Glauber dynamics of the Ising antiferromagnet on the anisotropic honeycomb lattice

Every site of the anisotropic honeycomb lattice (each site has 2 zigzag bonds and 1 vertical bond) has a spin + or −. A configuration's weight has a factor 1/2 per zigzag bond with equal spins and 9/10 per vertical bond with equal spins. At rate 1 each site is redrawn given the rest. Bound the generator's least nonzero decay rate Δ, for all large periodic systems whose sides are multiples of 6 cells.

All bounds and ranges are rounded outwards (lower limits down, upper ones up). The percentage width comes from the printed bounds.

Dobrushin's bound. A one-site difference between two coupled copies heals at rate 1. It spreads to a neighbour no faster than its influence, the total variation by which it changes that neighbour's law. So Δ ≥ 1 − Σ influence. Throughout, outside neighbours are treated as independent, even if shared or adjacent, which only adds cases. A site's law, as one neighbour (the partner) changes, with one row for each value of its odds:
other neighbours | odds +:− without the partner | P(+) if the partner is +, − | influence
zigzag bond:
zigzag +, vertical + | 9:20 | 9/49, 9/19 | 270/931
zigzag +, vertical − | 5:9 | 5/23, 10/19 | 135/437
zigzag −, vertical + | 9:5 | 9/19, 18/23 | 135/437
zigzag −, vertical − | 20:9 | 10/19, 40/49 | 270/931
vertical bond:
zigzag ++ | 1:4 | 9/49, 5/23 | 38/1127
zigzag +− | 1:1 | 9/19, 10/19 | 1/19
zigzag −− | 4:1 | 18/23, 40/49 | 38/1127
Here 1 − (2·135/437 + 1·1/19) gives Δ ≥ 144/437.

Pairs. Minus the generator is a sum H of projectors hₓ = 1 − (conditional average over site x), which commute unless adjacent, so H² ≥ H + Σ{h,h′} over bonds. Also {h,h′} ≥ −c(h + h′), with c the two sites' maximal correlation given the rest. The largest distinct values:
bond | their odds without each other | joint weights | c²
zigzag | 5:9, 5:9 | [[25,90], [90,81]] | 6075²/(115·171·115·171) = 18225/190969
vertical | 1:1, 1:1 | [[9,10], [10,9]] | 19²/(19·19·19·19) = 1/361
So the largest c on each bond equals the largest influence, and this gains nothing on Dobrushin.

The coefficient of h may depend on the other sites, which h leaves alone. An exact check shows {h,h′} + ah + a′h′ ≥ 0 with these a, listed by the site's odds without its partner, for partner +, −:
zigzag bond: 9:20 → 0.3, 0.29; 20:9 → 0.29, 0.3; 5:9 → 0.31, 0.31; 9:5 → 0.31, 0.31
vertical bond: 1:4 → 0.05, 0.04; 4:1 → 0.04, 0.05; 1:1 → 0.06, 0.06
Over its bonds, a site's a add up to 2·0.3 + 0.05 = 0.65 amid zigzag ++, vertical +; 2·0.31 + 0.04 = 0.66 amid zigzag ++, vertical −; 0.29 + 0.31 + 0.06 = 0.66 amid zigzag +−, vertical +; 0.29 + 0.31 + 0.06 = 0.66 amid zigzag +−, vertical −; 2·0.31 + 0.04 = 0.66 amid zigzag −−, vertical +; 2·0.3 + 0.05 = 0.65 amid zigzag −−, vertical −. The largest possible sum is 0.66, so Δ ≥ 0.34.

Clusters. A semidefinite program shares the products in H² among the bonds and the connected sets of k sites, so that each set's Σb{h,h′} + Σah is ≥ 0 for every boundary. Then Δ ≥ 1 − Σa, summed over the sets that contain a site.
k | shapes | boundary cases | Δ ≥ (each a constant) | Δ ≥ (each a depends on the neighbours) | unknowns in the latter | seconds
2 | 2 | 16 | 0.329 | 0.3518 | 14 | 0.02
3 | 2 | 60 | 0.343 | 0.3560 | 55 | 0.09
4 | 5 | 187 | 0.3516 | 0.3576 | 132 | 1
5 | 8 | 698 | 0.3543 | 0.3581 | 345 | 29
Without the positive products of non-neighbours, k = 5 gives 0.3573.

Upper bound. Δ ≤ ⟨H²⟩/⟨H⟩ for any test function. Take Σεₓuₓ, with u = 1, −1 on +, − and ε alternating in sign. With dₓ = hₓuₓ, the ratio is 1 + 2Σ_bonds Re(ε*ε′)⟨dd′⟩/Σ_sites |ε|²⟨d²⟩. Each average lies between its extremes over all boundary conditions of a surrounding patch:
patch | ⟨d²⟩ | ⟨dd′⟩ zigzag | ⟨dd′⟩ vertical | Δ ≤
6 sites (0.01 s) | 0.779 to 0.813 | 0.231 to 0.244 | 0.0313 to 0.0359 | 0.394
10 sites (0.01 s) | 0.791 to 0.803 | 0.235 to 0.241 | 0.0328 to 0.0343 | 0.374
14 sites (0.03 s) | 0.795 to 0.8 | 0.237 to 0.24 | 0.0332 to 0.034 | 0.3660
20 sites (0.4 s) | 0.797 to 0.799 | 0.2385 to 0.2391 | 0.0335 to 0.0337 | 0.3611
Per cell, the last is 1 + (−4·0.2385 − 2·0.0335)/(2·0.799). So 0.3581 ≤ Δ ≤ 0.3611, a width of 0.83% of the upper bound.